Keeping one direction of a positive remainder for a well between two plateaus

(a) A particle on the line has H = −d²/dx² + V with V = −4 tanh³x + 8 tanh²x − (1/4) tanh x (ħ²/2m = 1). E₀ is its lowest energy. Compare V with a solvable potential, then improve that bound by the Cauchy–Schwarz inequality.
(b) As in (a), with V = −4 tanh³x + 8 tanh²x − (1/2) tanh x.
(c) As in (a), with V = −4 tanh³x + 8 tanh²x − tanh x.

Bounds are rounded outwards (lower ones down, upper ones up). Percentages come from the rounded numbers as printed.

(a) Put t = tanh x ∈ (−1, 1), so that t′ = 1 − t² and V = −4t³ + 8t² − t/4, which tends to 49/4 on the left and 15/4 on the right.

With the Rosen–Morse potential V₀ = 6t² − 2t, H₀ has levels eₙ = 6 − (2 − n)² − 1/(2 − n)² while 2 − n > 1, and a continuum from 4. It has φ = e^(x/2) sech²x at energy e₀ = 7/4 and a gap Δ = 9/4 above it. The remainder P = V − V₀ + 1/4 is nonnegative,
  V − V₀ + 1/4 = −4t³ + 2t² + 7t/4 + 1/4 = 4(1 − t)(t + 1/4)² ≥ 0
and dropping it gives E₀ ≥ 7/4 − 1/4 = 3/2.

Keep instead P ≥ |Pφ⟩⟨Pφ|/⟨P⟩ and H₀ ≥ e₀ + Δ(1 − |φ⟩⟨φ|). Their sum exceeds e₀ by at least the lower eigenvalue δ of a 2 × 2 matrix on the span of φ and Pφ, with trace Δ + ⟨P²⟩/⟨P⟩ and determinant Δ⟨P⟩. Averaging over the normalized φ², (n + 4)⟨tⁿ⁺¹⟩ = n⟨tⁿ⁻¹⟩ + ⟨tⁿ⟩, so ⟨t⟩ = 1/4, ⟨t²⟩ = 1/4, ⟨t³⟩ = 1/8, ⟨t⁴⟩ = 1/8, ⟨t⁵⟩ = 5/64 and ⟨t⁶⟩ = 5/64. Then
  ⟨P⟩ = ⟨−4t³ + 2t² + 7t/4 + 1/4⟩ = −1/2 + 1/2 + 7/16 + 1/4 = 11/16
  ⟨P²⟩ = ⟨16t⁶ − 16t⁵ − 10t⁴ + 5t³ + 65t²/16 + 7t/8 + 1/16⟩ = 5/4 − 5/4 − 5/4 + 5/8 + 65/64 + 7/32 + 1/16 = 43/64
  trace = 9/4 + (43/64)/(11/16) = 71/22 and determinant = 99/64
so E₀ ≥ 3/2 + δ = 3/2 + 71/44 − √((71/44)² − 99/64) > 2.0855. From above, φ itself gives E₀ ≤ 3/2 + 11/16 = 35/16 = 2.1875.

Take ψ = (1 − 2t/3)φ with φ = e^x·sech²x, so that ψ′/φ = 2t² − 8t/3 + 1/3. Averaging over the normalized φ², (n + 4)⟨tⁿ⁺¹⟩ = n⟨tⁿ⁻¹⟩ + 2⟨tⁿ⟩, so ⟨t⟩ = 1/2, ⟨t²⟩ = 2/5, ⟨t³⟩ = 3/10, ⟨t⁴⟩ = 9/35 and ⟨t⁵⟩ = 3/14. Then
  norm = ⟨4t²/9 − 4t/3 + 1⟩ = 8/45 − 2/3 + 1 = 23/45
  kinetic = ⟨4t⁴ − 32t³/3 + 76t²/9 − 16t/9 + 1/9⟩ = 36/35 − 16/5 + 152/45 − 8/9 + 1/9 = 3/7
  potential = ⟨−16t⁵/9 + 80t⁴/9 − 133t³/9 + 25t²/3 − t/4⟩ = −8/21 + 16/7 − 133/30 + 10/3 − 1/8 = 571/840
and E₀ ≤ (3/7 + 571/840)/(23/45) = 399/184 < 2.1685.

So 2.0855 ≤ E₀ ≤ 2.1685, a gap of 5.2% of the binding energy (1.59 below the continuum at 15/4). Numerically (uncertified) E₀ ≈ 2.16391. On the same scale the lower bounds 1.5000 and 2.0855 miss it by 42% and 4.9%, and the upper bounds 2.1875 and 2.1685 by 1.5% and 0.29%. The projection recovers 88% of what dropping P lost.

(b) Put t = tanh x ∈ (−1, 1), so that t′ = 1 − t² and V = −4t³ + 8t² − t/2, which tends to 25/2 on the left and 7/2 on the right.

With the Rosen–Morse potential V₀ = 6t² − 2t, H₀ has levels eₙ = 6 − (2 − n)² − 1/(2 − n)² while 2 − n > 1, and a continuum from 4. It has φ = e^(x/2) sech²x at energy e₀ = 7/4 and a gap Δ = 9/4 above it. The remainder P = V − V₀ + 1/2 is nonnegative,
  V − V₀ + 1/2 = −4t³ + 2t² + 3t/2 + 1/2 = (1 − t)[4(t + 1/4)² + 1/4] ≥ 0
and dropping it gives E₀ ≥ 7/4 − 1/2 = 5/4.

Averaging over the normalized φ², (n + 4)⟨tⁿ⁺¹⟩ = n⟨tⁿ⁻¹⟩ + ⟨tⁿ⟩, so ⟨t⟩ = 1/4, ⟨t²⟩ = 1/4, ⟨t³⟩ = 1/8, ⟨t⁴⟩ = 1/8, ⟨t⁵⟩ = 5/64 and ⟨t⁶⟩ = 5/64. Then
  ⟨P⟩ = ⟨−4t³ + 2t² + 3t/2 + 1/2⟩ = −1/2 + 1/2 + 3/8 + 1/2 = 7/8
  ⟨P²⟩ = ⟨16t⁶ − 16t⁵ − 8t⁴ + 2t³ + 17t²/4 + 3t/2 + 1/4⟩ = 5/4 − 5/4 − 1 + 1/4 + 17/16 + 3/8 + 1/4 = 15/16
  trace = 9/4 + (15/16)/(7/8) = 93/28 and determinant = 63/32
so E₀ ≥ 5/4 + δ = 5/4 + 93/56 − √((93/56)² − 63/32) > 2.0223. From above, φ itself gives E₀ ≤ 5/4 + 7/8 = 17/8 = 2.125.

Take ψ = (1 − 3t/5)φ with φ = e^x·sech²x, so that ψ′/φ = 9t²/5 − 13t/5 + 2/5. Averaging over the normalized φ², (n + 4)⟨tⁿ⁺¹⟩ = n⟨tⁿ⁻¹⟩ + 2⟨tⁿ⟩, so ⟨t⟩ = 1/2, ⟨t²⟩ = 2/5, ⟨t³⟩ = 3/10, ⟨t⁴⟩ = 9/35 and ⟨t⁵⟩ = 3/14. Then
  norm = ⟨9t²/25 − 6t/5 + 1⟩ = 18/125 − 3/5 + 1 = 68/125
  kinetic = ⟨81t⁴/25 − 234t³/25 + 41t²/5 − 52t/25 + 4/25⟩ = 729/875 − 351/125 + 82/25 − 26/25 + 4/25 = 372/875
  potential = ⟨−36t⁵/25 + 192t⁴/25 − 689t³/50 + 43t²/5 − t/2⟩ = −54/175 + 1728/875 − 2067/500 + 86/25 − 1/4 = 632/875
and E₀ ≤ (372/875 + 632/875)/(68/125) = 251/119 < 2.1093.

So 2.0223 ≤ E₀ ≤ 2.1093, a gap of 6.3% of the binding energy (1.39 below the continuum at 7/2). Numerically (uncertified) E₀ ≈ 2.10700. On the same scale the lower bounds 1.2500 and 2.0223 miss it by 62% and 6.1%, and the upper bounds 2.1250 and 2.1093 by 1.3% and 0.17%. The projection recovers 90% of what dropping P lost.

(c) Put t = tanh x ∈ (−1, 1), so that t′ = 1 − t² and V = −4t³ + 8t² − t, which tends to 13 on the left and 3 on the right.

With the Rosen–Morse potential V₀ = 6t² − 2t, H₀ has levels eₙ = 6 − (2 − n)² − 1/(2 − n)² while 2 − n > 1, and a continuum from 4. It has φ = e^(x/2) sech²x at energy e₀ = 7/4 and a gap Δ = 9/4 above it. The remainder P = V − V₀ + 1 is nonnegative,
  V − V₀ + 1 = −4t³ + 2t² + t + 1 = (1 − t)[4(t + 1/4)² + 3/4] ≥ 0
and dropping it gives E₀ ≥ 7/4 − 1 = 3/4.

Averaging over the normalized φ², (n + 4)⟨tⁿ⁺¹⟩ = n⟨tⁿ⁻¹⟩ + ⟨tⁿ⟩, so ⟨t⟩ = 1/4, ⟨t²⟩ = 1/4, ⟨t³⟩ = 1/8, ⟨t⁴⟩ = 1/8, ⟨t⁵⟩ = 5/64 and ⟨t⁶⟩ = 5/64. Then
  ⟨P⟩ = ⟨−4t³ + 2t² + t + 1⟩ = −1/2 + 1/2 + 1/4 + 1 = 5/4
  ⟨P²⟩ = ⟨16t⁶ − 16t⁵ − 4t⁴ − 4t³ + 5t² + 2t + 1⟩ = 5/4 − 5/4 − 1/2 − 1/2 + 5/4 + 1/2 + 1 = 7/4
  trace = 9/4 + (7/4)/(5/4) = 73/20 and determinant = 45/16
so E₀ ≥ 3/4 + δ = 3/4 + 73/40 − √((73/40)² − 45/16) = 103/40 − √829/40 > 1.8551. From above, φ itself gives E₀ ≤ 3/4 + 5/4 = 2.

Take ψ = (1 − t/2)φ with φ = e^x·sech²x, so that ψ′/φ = 3t²/2 − 5t/2 + 1/2. Averaging over the normalized φ², (n + 4)⟨tⁿ⁺¹⟩ = n⟨tⁿ⁻¹⟩ + 2⟨tⁿ⟩, so ⟨t⟩ = 1/2, ⟨t²⟩ = 2/5, ⟨t³⟩ = 3/10, ⟨t⁴⟩ = 9/35 and ⟨t⁵⟩ = 3/14. Then
  norm = ⟨t²/4 − t + 1⟩ = 1/10 − 1/2 + 1 = 3/5
  kinetic = ⟨9t⁴/4 − 15t³/2 + 31t²/4 − 5t/2 + 1/4⟩ = 81/140 − 9/4 + 31/10 − 5/4 + 1/4 = 3/7
  potential = ⟨−t⁵ + 6t⁴ − 49t³/4 + 9t² − t⟩ = −3/14 + 54/35 − 147/40 + 18/5 − 1/2 = 211/280
and E₀ ≤ (3/7 + 211/280)/(3/5) = 331/168 < 1.9703.

So 1.8551 ≤ E₀ ≤ 1.9703, a gap of 11% of the binding energy (1.03 below the continuum at 3). Numerically (uncertified) E₀ ≈ 1.96734. On the same scale the lower bounds 0.7500 and 1.8551 miss it by 118% and 11%, and the upper bounds 2.0000 and 1.9703 by 3.2% and 0.29%. The projection recovers 91% of what dropping P lost.